A ground-state bootstrap for a spin-½ chain with XXZ and YXY terms

Each site n ∈ ℤ has a spin ½, with Pauli matrices Xₙ, Yₙ, Zₙ, and

H = Σₙ [−XₙXₙ₊₁Zₙ₊₂ − 2 YₙXₙ₊₁Yₙ₊₂].

Without a trial state, bound ⟨XₙXₙ₊₁Zₙ₊₂⟩ and the energy per site, e, in every translation-invariant ground state.

Bounds are rounded outwards (lower ones down, upper ones up). Widths and percentages come from the printed bounds.

A ground state is stationary and no local operator A can lower its energy, so ⟨[H, A]⟩ = 0 and ⟨A†[H, A]⟩ ≥ 0. Here

[H, Xₙ] = 2i(−Xₙ₋₂Xₙ₋₁Yₙ + 2Yₙ₋₂Xₙ₋₁Zₙ + 2ZₙXₙ₊₁Yₙ₊₂),
[H, Yₙ] = 2i(Xₙ₋₂Xₙ₋₁Xₙ − Xₙ₋₁ZₙZₙ₊₁ − 2Yₙ₋₁ZₙYₙ₊₁ − ZₙXₙ₊₁Zₙ₊₂),
[H, Zₙ] = 2i(−2Yₙ₋₂Xₙ₋₁Xₙ + Xₙ₋₁YₙZₙ₊₁ + 2Yₙ₋₁YₙYₙ₊₁ − 2XₙXₙ₊₁Yₙ₊₂ + YₙXₙ₊₁Zₙ₊₂).

A semidefinite program over locally translation-invariant density matrices on four spins gives only ⟨XₙXₙ₊₁Zₙ₊₂⟩ ≥ −0.708. Each line adds one equation, or the real part of one inequality, rescaled and with its strings translated to the origin. It was picked for its gain and brevity, from up to 12 violated ones tried at that step. Its value at the previous optimum and the program's new bound follow. Any last steps that gained almost nothing are left out.
- A = X₁Y₂: ⟨2X₁X₂Z₃ + Y₁X₂Y₃⟩ ≥ 0 (was −1.41), and now ⟨XₙXₙ₊₁Zₙ₊₂⟩ ≥ −0.442.

Starting afresh from e ≤ 2.218:
- A = X₁Z₂: ⟨X₁X₂Z₃ + 2Y₁X₂Y₃⟩ ≥ 0 (was −2.22), and now e ≤ 0.001.
No short condition was found that clearly improves ⟨XₙXₙ₊₁Zₙ₊₂⟩ ≤ 0.708.

The state may be averaged over complex conjugation, which settles many equations. With the remaining ones that fit the window (for single strings A within it), and the inequalities of all A on k adjacent spins, the bounds are as follows. Widths are those of e, relative to the estimate |e| ≈ 2.08163 from the trial state below.

spins | k | equations | ⟨XₙXₙ₊₁Zₙ₊₂⟩ | e | width / |e| | time
3 | 1 | 1 | −0.667 to 1 | −3.001 to 0.001 | 144% | 0.04 s
4 | 2 | 5 | −0.442 to 0.708 | −2.218 to 0.001 | 107% | 0.08 s
5 | 3 | 22 | −0.001 to 0.559 | −2.119 to −1.111 | 48% | 1 s
6 | 3 | 92 | 0.076 to 0.540 | −2.086 to −1.142 | 45% | 17 s

A matrix-product state of bond dimension 32 has ⟨XₙXₙ₊₁Zₙ₊₂⟩ = 0.1600 and proves e ≤ −2.08163. On five spins:

conditions | ⟨XₙXₙ₊₁Zₙ₊₂⟩
equations only | −0.578 to 0.578
equations, k = 1 | −0.470 to 0.578
equations, k = 2 | −0.403 to 0.578
equations, k = 3 | −0.001 to 0.559
e ≤ −2.08163 only | 0.103 to 0.337
equations, k = 3, e ≤ −2.08163 | 0.103 to 0.337

The interval from commutators, of width 0.560, is 2.4 times wider than the one from the trial energy, of width 0.234. On five spins positivity alone gives e ≥ −2.119, and commutators add nothing to these digits. Without a trial state, the best bounds are 0.076 ≤ ⟨XₙXₙ₊₁Zₙ₊₂⟩ ≤ 0.540 and −2.086 ≤ e ≤ −1.142. They come from the first table's row for six spins. The programs' certificates are not printed.